Boundary terms in a cluster bound for the two-orbital Kanamori model on the anisotropic triangular lattice at n = 3/2

Spin-½ electrons move on an infinite two-dimensional lattice. Each site i also has a second orbital, labelled i′. The bond vectors, in the lattice basis, are of two types:
  α (sides): (1,0), (0,1), with t = 1, t′ = 0.5
  β (one diagonal): (1,1), with t = 0.5, t′ = 0.25
Each site has six bonds.

  H = Σ_bonds [−t T_ij − t′ T_i′j′] + Σ_sites [U d_i + U₂ d_i′ + ε′ n_i′ + U′ n_i n_i′ − J_H(2 S_i·S_i′ + (1/2) n_i n_i′ − P_ii′)],

with T_ij = Σ_σ (c†_iσ c_jσ + h.c.), n_i = n_i↑ + n_i↓, d_i = n_i↑ n_i↓, S_i the spin at i and P_ij = c†_i↑ c†_i↓ c_j↓ c_j↑ + h.c. Here U = 2, U₂ = 2, ε′ = 2, U′ = 1 and J_H = 0.5. There are n = 3/2 electrons per site, and e is the ground-state energy per site.

Take the cluster 00 01 11, with sites numbered 1 to 3 in that order. Sites are named by position, so 10 is the site at (1,0). Which equalities between the means of equivalent operators raise its lower bound on e most, starting from equal weights?

Bounds are rounded outwards (lower ones down, upper ones up). Gaps and percentages come from the printed numbers.

Averaging a ground state over the lattice's symmetries keeps its energy and gives equivalent terms equal means. So if a cluster operator h has the same total coefficient, for each type of term, as one cell of H − μ Σ (n_i + n_i′), then e − 1.5μ = ⟨h⟩, which is at least the lowest level λ of h over all sectors of particle number and Sᶻ. Each bound has its own best μ, and a cluster's means refer to a mixture of the lowest states of h with the right density. The cluster has the bonds α 12 23, β 13. Equal weights give
  h = −(T_12 + T_23) − 0.5(T_13 + T_1′2′ + T_2′3′) − 0.25 T_1′3′ + (2/3)(d_1 + d_1′ + d_2 + d_2′ + d_3 + d_3′) + 0.25(n_1 n_1′ + n_2 n_2′ + n_3 n_3′) − (1/3)(S_1·S_1′ + S_2·S_2′ + S_3·S_3′) + (1/6)(P_11′ + P_22′ + P_33′) + (2/3)(n_1′ + n_2′ + n_3′) − μ[(1/3)(n_1 + n_1′ + n_2 + n_2′ + n_3 + n_3′)],
and e ≥ −2.5846 at μ ≈ 2.52. The largest sector has 400 states. Some of the means that should agree are (uncertified)
  d_1′ 0.062, d_2′ 0.118;
  n_1 n_1′ 0.483, n_2 n_2′ 0.608;
  n_1′ 0.610, n_2′ 0.779;
  n_1 0.842, n_2 0.817.

Upper bounds come from trial states. Uncorrelated sites, filled at random so as to minimize just the on-site terms, have energy about 0.9692. A Hartree–Fock state with no appreciable local spins and about equal densities on all sites gives e ≤ −0.5184. Separate strips holding 11/15 of the bonds, in matrix-product states of bond dimension 50, give e ≤ −0.1029. A gap is the distance from a lower bound to −0.5184, relative to the energy 0.9692 + 0.5184 = 1.4876 gained over the uncorrelated sites.

If operators F and G are equivalent in the lattice, a multiple of F − G may be added to h, and the best one forces ⟨F⟩ = ⟨G⟩. Below, operators are averaged over the permutations generated by (1 3). We write X_ij = Σ_σ (c†_iσ c_jσ + h.c.) n_i,−σ. For the five types of operator whose means disagree most, among simple ones on up to three orbitals, imposing just the most violated relation gives
  n_2′ T_12 − n_1′ T_12, with mean 0.231: e ≥ −2.5724;
  n_2′ − n_1′, with mean 0.169: e ≥ −2.5715;
  n_1 n_2′ − n_1′ n_2, with mean 0.165: e ≥ −2.5735;
  X_2′1′ − X_1′2′, with mean 0.140: e ≥ −2.5721;
  n_2 n_2′ − n_1 n_1′, with mean 0.125: e ≥ −2.5767.
Each step below makes such trials and keeps the best, reoptimizing all coefficients. An arrow is a translation, and ~ another symmetry.
step | F | G | their sites | ⟨F⟩, ⟨G⟩ before | both after | lower bound | its rise as a share of the starting gap
1 | n_2′ | n_1′ | 01 → 00 | 0.779, 0.610 | 0.666 | −2.5715 | 0.6%
2 | n_1 d_2 | n_2 d_1 | 00 01 ~ 01 00 | 0.041, 0.024 | 0.032 | −2.5626 | 0.4%
3 | n_1 n_2′ | n_1′ n_2 | 00 01 ~ 00 01 | 0.585, 0.549 | 0.570 | −2.5602 | 0.1%
4 | n_2 d_2′ | n_1 d_1′ | 01 → 00 | 0.063, 0.053 | 0.057 | −2.5591 | 0.1%
5 | S_1′·S_2 | S_1·S_2′ | 00 01 ~ 00 01 | −0.007, −0.012 | −0.007 | −2.5583 | 0.04%

At step 2 the largest mismatch, 0.025 between X_2′1′ and X_1′2′, would have gained 0.0011, against 0.0089 for the one kept. Steps 2, 3, 4 and 5 bring in operators that h did not contain. Rounded to three decimals, the final certificate, at μ = 2.742, adds to h
  −0.02(n_2′ − n_1′) + 1.178(n_1 d_2 − n_2 d_1) + 0.152(n_1 n_2′ − n_1′ n_2) + 0.239(n_2 d_2′ − n_1 d_1′) + 0.291(S_1′·S_2 − S_1·S_2′).
With 0, 1, 2, … electrons the lowest levels are about 0.00, −2.60, −4.99, −5.93, −6.671, −6.671, −6.632, −6.20, −5.73, −4.89, −3.74, −2.03, 0.03. The proved minimum gives e ≥ −6.6714 + 2.742 × 1.5 = −2.5584. A separate certificate, not shown, has less rounded coefficients, and its own minimum over all particle numbers gives −2.5583.

Optimizing the weights of H's terms imposes 7 relations and gives −2.5627. Whole families (on any orbitals, primed or not), with Y_ij = Σ_σ (c†_iσ c_jσ + h.c.)(n_i,−σ − n_j,−σ)², S_ij = ½ c†_i σ c_j + h.c. (σ being the Pauli matrices) and R_kij = c†_k↑ c†_k↓ (c_i↓ c_j↑ + c_j↓ c_i↑) + h.c., add to that:
family | more relations | lower bound | share of that gap closed
+ X_ij | 6 | −2.5560 | 0.3%
+ n_i d_j | 6 | −2.5586 | 0.2%
+ the families on up to two orbitals together | 21 | −2.5546 | 0.4%
+ the families on up to three orbitals together | 59 | −2.5542 | 0.4%
The single families' largest mismatches at the optimized weights are X_12 0.578 against X_21 0.556; n_1 d_2 0.037 against n_2 d_1 0.030.
The families S_k·S_ij, n_k S_i·S_j, S_i·S_j, d_k S_i·S_j, n_i n_j, n_k T_ij, n_k n_i n_j, d_k T_ij, d_i d_j, R_kij, T_ij, P_ij and Y_ij, with 47 relations in all, gain next to nothing alone and have no row. The last row took 2 s from a warm start, and the five chosen relations reach 87% of its gain over their starting point.

The gap 2.0358 of the best bound splits among the terms of H by the difference of their uncertified means:
term | coefficient per site | mean in the bound | in the best trial state | part of the gap
d_i | 2 | 0.1465 | 0.3026 | 0.3122
d_i′ | 2 | 0.0781 | 0.0400 | −0.0762
n_i n_i′ | 0.75 | 0.5270 | 0.4399 | −0.0653
S_i·S_i′ | −1 | 0.0123 | 0.0000 | 0.0123
P_ii′ | 0.5 | −0.0110 | 0.0000 | 0.0055
n_i′ | 2 | 0.6664 | 0.3998 | −0.5332
T_ij on α bonds | −2 | 1.3778 | 0.7557 | 1.2442
T_i′j′ on α bonds | −1 | 1.3034 | 0.5628 | 0.7406
T_ij on β bonds | −0.5 | 0.6580 | 0.2741 | 0.1920
T_i′j′ on β bonds | −0.25 | 1.3026 | 0.4872 | 0.2039
These approximate parts add up to 2.0360.

Result: −2.5542 ≤ e ≤ −0.5184, a gap of 137%. The lower bound comes from adding the families on up to three orbitals together, by a separate certificate that is not shown.